12 repelling beads joined by 20 springs

Classical beads a to l move in three dimensions. Each of the springs ab, ac, ag, ak, bc, bd, bh, de, df, dj, ef, eg, ek, gh, gi, hi, hj, jk, jl, kl has the energy r²/2, and each of the 66 pairs of beads adds 1/r, r being their distance. Springs can cross. Enclose the lowest energy E₀.

Bounds are rounded outwards (lower ones down, upper ones up), the best c down, and energies in other dimensions up. Unless stated otherwise, gaps come from the printed bounds.

For any w > 0, 1/r ≥ m(w) − wr²/2 with m = (3/2)w^(1/3), and equality at w = 1/r³. Giving each pair a weight w leaves Σ m(w) plus a quadratic form in the positions, with the matrix Ω = L − L(w), where L is the springs' graph Laplacian and L(w) that of the weights. So Ω ⪰ 0 proves E₀ ≥ Σ m(w).

Equal weights. The degrees are 4, 4, 2, 4, 4, 2, 4, 4, 2, 4, 4, 2, and det(λ − L) = λ(λ − 1)(λ − 3)²(λ − 4)(λ − 5)(λ³ − 12λ² + 41λ − 34)². Its lowest nonzero root, 1, must cover the eigenvalue 12w of L(w), so w = 0.08333 (rounded down) and E₀ ≥ 43.24.

Paths. There are 20, 32, 14 pairs at graph distances D = 1, 2, 3. Try w = c/D³. By Cauchy–Schwarz a pair's r² is at most D times the sum of r² along a shortest path, so it loads each spring there by c/D², shared equally among such paths. The loads, divided by c, are
ak bd eg hj: 1 + 5/4 + 3/9 = 2.5833
ag bh dj ek: 1 + 4/4 + (11/6)/9 = 2.2037
ab de gh jk: 1 + 3/4 + (2/3)/9 = 1.8241
ac bc df ef gi hi jl kl: 1 + 2/4 + (5/2)/9 = 1.7778
Loads up to 1 keep Ω ⪰ 0, so c ≈ 0.3871. The unrounded c gives m ≈ 1.0932, 0.5466, 0.3644 and E₀ ≥ 44.45. Testing Ω directly allows c = 0.5299, for 49.36.

Free weights. E is convex in the Gram matrix of the beads, so its minimum in 11 dimensions is easy to find, and its unrounded distances give the best w, here rounded down.
pairs | D | r | w | m | r in 3D
ab de gh jk | 1 | 1.127 | 0.698 | 1.3306 | 1.07–1.18
ac bc df ef gi hi jl kl | 1 | 1.234 | 0.531 | 1.2147 | 1.18–1.29
ag bh dj ek | 1 | 1.419 | 0.349 | 1.0561 | 1.08–1.46
ak bd eg hj | 1 | 1.546 | 0.27 | 0.9695 | 1.49–1.91
ad aj be bk dg eh gj hk | 2 | 2.016 | 0.122 | 0.7440 | 1.79–2.28
ae bj dh gk | 2 | 1.897 | 0.146 | 0.7898 | 1.57–2.15
ah bg dk ej | 2 | 1.697 | 0.204 | 0.8830 | 1.56–1.79
ai bi cg ch dl el fj fk | 2 | 2.375 | 0.0746 | 0.6314 | 2.09–2.43
al bf cd ck ei fg hl ij | 2 | 2.612 | 0.0561 | 0.5742 | 2.41–3.09
af bl ce cj di fh gl ik | 3 | 2.863 | 0.0426 | 0.5239 | 2.46–3.23
cf cl fi il | 3 | 3.526 | 0.0228 | 0.4253 | 3.08–4.17
ci fl | 3 | 3.058 | 0.0349 | 0.4902 | 2.85
Ω has the diagonal 1.385, 1.385, 0.511, 1.385, 1.385, 0.511, 1.385, 1.385, 0.511, 1.385, 1.385, 0.511, and exact elimination finds only the positive pivots 1.38, 1.32, 0.105, 0.588, 1.10, 0.04, 0.472, 0.09, 0.004, 0.009, 0.008. So E₀ ≥ 52.30. Weights of 14 digits (0.01 s) give 52.32, and with the best of 150 descents in 3D,
52.32 ≤ E₀ ≤ 53.04.

Relative to the upper bound, the gap is 18% with equal weights, 16% with paths, 6.9% with the best c and 1.4% with free weights. The relaxed optimum spans 4 dimensions (numerically), with Σx² = 11.7, 6.69, 6.69, 2.14 along its principal axes. The trial has Σx² = 13.9, 11.1, 2.77. Of the gap, from unrounded values, 18.1% is the quadratic form Ω, and the tangents lose 81.9%, led by the rows of ag (21.4%), ak (10.4%) and ae (9.8%). The best energies found in 1D (72.52) and in 2D (55.09) obey the same bound.